A Jastrow factor for the transverse-field Ising model on a tree of seven sites

Each site has a spin ½ with Pauli matrices X, Y, Z, and a string is a product of these. Enclose the lowest eigenvalue E₀ of
  (a) H = Z₁Z₂ + Z₂Z₃ − Z₂Z₄ + Z₄Z₅ + Z₅Z₆ + Z₆Z₇ − X₁ − 4X₂ − X₃ − X₄ − 2X₅ − 2X₆ − 4X₇
  (b) H = −Z₁Z₂ − Z₂Z₃ − Z₂Z₄ − 2Z₄Z₅ − 2Z₅Z₆ − Z₆Z₇ − X₁ − 3X₂ − X₃ − X₄ − X₅ − 5X₆ − 3X₇

Bounds are rounded outwards (lower ones down, upper ones up). Percentages come from the rounded numbers as printed.

(a) Call a bond broken if its ZZ term is positive, and let ψ be the product of a factor x for each broken bond. No off-diagonal element of H is positive, so the least value of Hψ/ψ is a lower bound (Barta). Flipping a spin multiplies ψ by x for each of its bonds that breaks, and by 1/x for each that heals. Divide the size of each ZZ coupling into shares for its first and second site. Then Hψ/ψ is a sum over sites of a field term, the coefficient of X times those factors, and a bond term, the shares of the broken bonds minus those of the others. Each site can be minimized separately. Take
bond | x | shares of its two sites
1–2 | 4/5 | 1/4, 3/4
2–3 | 4/5 | 3/4, 1/4
2–4 | 7/8 | 3/4, 1/4
4–5 | 3/4 | 1/4, 3/4
5–6 | 4/5 | 1/2, 1/2
6–7 | 4/5 | 1/4, 3/4
Each line names a site's bonds, and gives its field term plus its bond term for every pattern, in binary order with 1 for broken (00, 01, 10, 11 for two bonds):
  sites 1 (1–2) and 3 (2–3), x = (4/5), shares (1/4): −4/5 − 1/4, −5/4 + 1/4; least −21/20
  site 2 (1–2, 2–3, 2–4), x = (4/5, 4/5, 7/8), shares (3/4, 3/4, 3/4): −56/25 − 9/4, −512/175 − 3/4, −7/2 − 3/4, −32/7 + 3/4, −7/2 − 3/4, −32/7 + 3/4, −175/32 + 3/4, −50/7 + 9/4; least −137/28
  site 4 (2–4, 4–5), x = (7/8, 3/4), shares (1/4, 1/4): −21/32 − 1/2, −7/6, −6/7, −32/21 + 1/2; least −7/6
  site 5 (4–5, 5–6), x = (3/4, 4/5), shares (3/4, 1/2): −6/5 − 5/4, −15/8 − 1/4, −32/15 + 1/4, −10/3 + 5/4; least −49/20
  site 6 (5–6, 6–7), x = (4/5, 4/5), shares (1/2, 1/4): −32/25 − 3/4, −2 − 1/4, −2 + 1/4, −25/8 + 3/4; least −19/8
  site 7 (6–7), x = (4/5), shares (3/4): −16/5 − 3/4, −5 + 3/4; least −17/4
So E₀ ≥ −21/20 − 137/28 − 21/20 − 7/6 − 49/20 − 19/8 − 17/4 ≥ −17.2346.

For an upper bound, take these blocks side by side (unnormalized, with Z = 1 on ↑):
  2|↑↑↑⟩ + 2|↑↑↓⟩ + 3|↑↓↑⟩ + 2|↑↓↓⟩ + 2|↓↑↑⟩ + 3|↓↑↓⟩ + 2|↓↓↑⟩ + 2|↓↓↓⟩ on sites 1, 2 and 3, with ⟨X₁⟩ = ⟨X₂⟩ = ⟨X₃⟩ = 20/21, ⟨Z₂⟩ = 0, ⟨Z₁Z₂⟩ = ⟨Z₂Z₃⟩ = −5/21
  2|↑↑↑⟩ + 3|↑↑↓⟩ + 4|↑↓↑⟩ + 3|↑↓↓⟩ + 3|↓↑↑⟩ + 4|↓↑↓⟩ + 3|↓↓↑⟩ + 2|↓↓↓⟩ on sites 4, 5 and 6, with ⟨X₄⟩ = ⟨X₆⟩ = 18/19, ⟨Z₄⟩ = ⟨Z₆⟩ = 0, ⟨X₅⟩ = 17/19, ⟨Z₄Z₅⟩ = ⟨Z₅Z₆⟩ = −6/19
  |↑⟩ + |↓⟩ on site 7, with ⟨X₇⟩ = 1, ⟨Z₇⟩ = 0
A term's mean is the product of its parts' means in the blocks. This gives ⟨H⟩ = −5/21 − 5/21 − 6/19 − 6/19 − 20/21 − 4·(20/21) − 20/21 − 18/19 − 2·(17/19) − 2·(18/19) − 4 = −6166/399 ≤ −15.4536.

Hence −17.2346 ≤ E₀ ≤ −15.4536, a gap of 12% of the trial energy's depth below the spectrum's mean (at 0). Numerically (uncertified) E₀ ≈ −15.7007, so the lower bound has 86% of the slack.

(b) Take
bond | x | shares of its two sites
1–2 | 3/4 | 1/4, 3/4
2–3 | 3/4 | 3/4, 1/4
2–4 | 4/5 | 1, 0
4–5 | 1/2 | 1, 1
5–6 | 3/4 | 1/4, 7/4
6–7 | 6/7 | 1/2, 1/2
The site terms are
  sites 1 (1–2) and 3 (2–3), x = (3/4), shares (1/4): −3/4 − 1/4, −4/3 + 1/4; least −13/12
  site 2 (1–2, 2–3, 2–4), x = (3/4, 3/4, 4/5), shares (3/4, 3/4, 1): −27/20 − 5/2, −135/64 − 1/2, −12/5 − 1, −15/4 + 1, −12/5 − 1, −15/4 + 1, −64/15 + 1/2, −20/3 + 5/2; least −25/6
  site 4 (2–4, 4–5), x = (4/5, 1/2), shares (0, 1): −2/5 − 1, −8/5 + 1, −5/8 − 1, −5/2 + 1; least −13/8
  site 5 (4–5, 5–6), x = (1/2, 3/4), shares (1, 1/4): −3/8 − 5/4, −2/3 − 3/4, −3/2 + 3/4, −8/3 + 5/4; least −13/8
  site 6 (5–6, 6–7), x = (3/4, 6/7), shares (7/4, 1/2): −45/14 − 9/4, −35/8 − 5/4, −40/7 + 5/4, −70/9 + 9/4; least −45/8
  site 7 (6–7), x = (6/7), shares (1/2): −18/7 − 1/2, −7/2 + 1/2; least −43/14
So E₀ ≥ −13/12 − 25/6 − 13/12 − 13/8 − 13/8 − 45/8 − 43/14 = −3071/168 ≥ −18.2798.

For an upper bound, start from the state with X₁ = X₂ = X₃ = X₄ = X₅ = X₆ = X₇ = 1. With c = cos θ and s = sin θ, U = exp(iθG/2) has U†PU = cP + i·sPG if P anticommutes with G. Apply U in turn for
  G = Z₄Y₅, c₁ = 21/29, s₁ = 20/29
  G = Z₅Y₆, c₂ = 12/13, s₂ = 5/13
  G = Y₂Z₄, c₃ = 24/25, s₃ = 7/25
  G = Z₂Y₃, c₄ = 24/25, s₄ = 7/25
Only products of the fixed strings have nonzero means in the starting state, so ⟨Z₁Z₂⟩ = ⟨Z₆Z₇⟩ = 0, ⟨Z₂Z₃⟩ = s₄ = 7/25, ⟨Z₂Z₄⟩ = s₃ = 7/25, ⟨Z₄Z₅⟩ = s₁ = 20/29, ⟨Z₅Z₆⟩ = s₂ = 5/13, ⟨X₁⟩ = ⟨X₇⟩ = 1, ⟨X₂⟩ = c₃c₄ = 576/625, ⟨X₃⟩ = c₄ = 24/25, ⟨X₄⟩ = c₁c₃ = 504/725, ⟨X₅⟩ = c₁c₂ = 252/377, ⟨X₆⟩ = c₂ = 12/13. This gives ⟨H⟩ = −7/25 − 7/25 − 2·(20/29) − 2·(5/13) − 1 − 3·(576/625) − 24/25 − 504/725 − 252/377 − 5·(12/13) − 3 ≤ −16.4123.

Hence −18.2798 ≤ E₀ ≤ −16.4123, a gap of 11% of the trial energy's depth below the spectrum's mean (at 0). Numerically E₀ ≈ −16.6751, so the lower bound has 86% of the slack.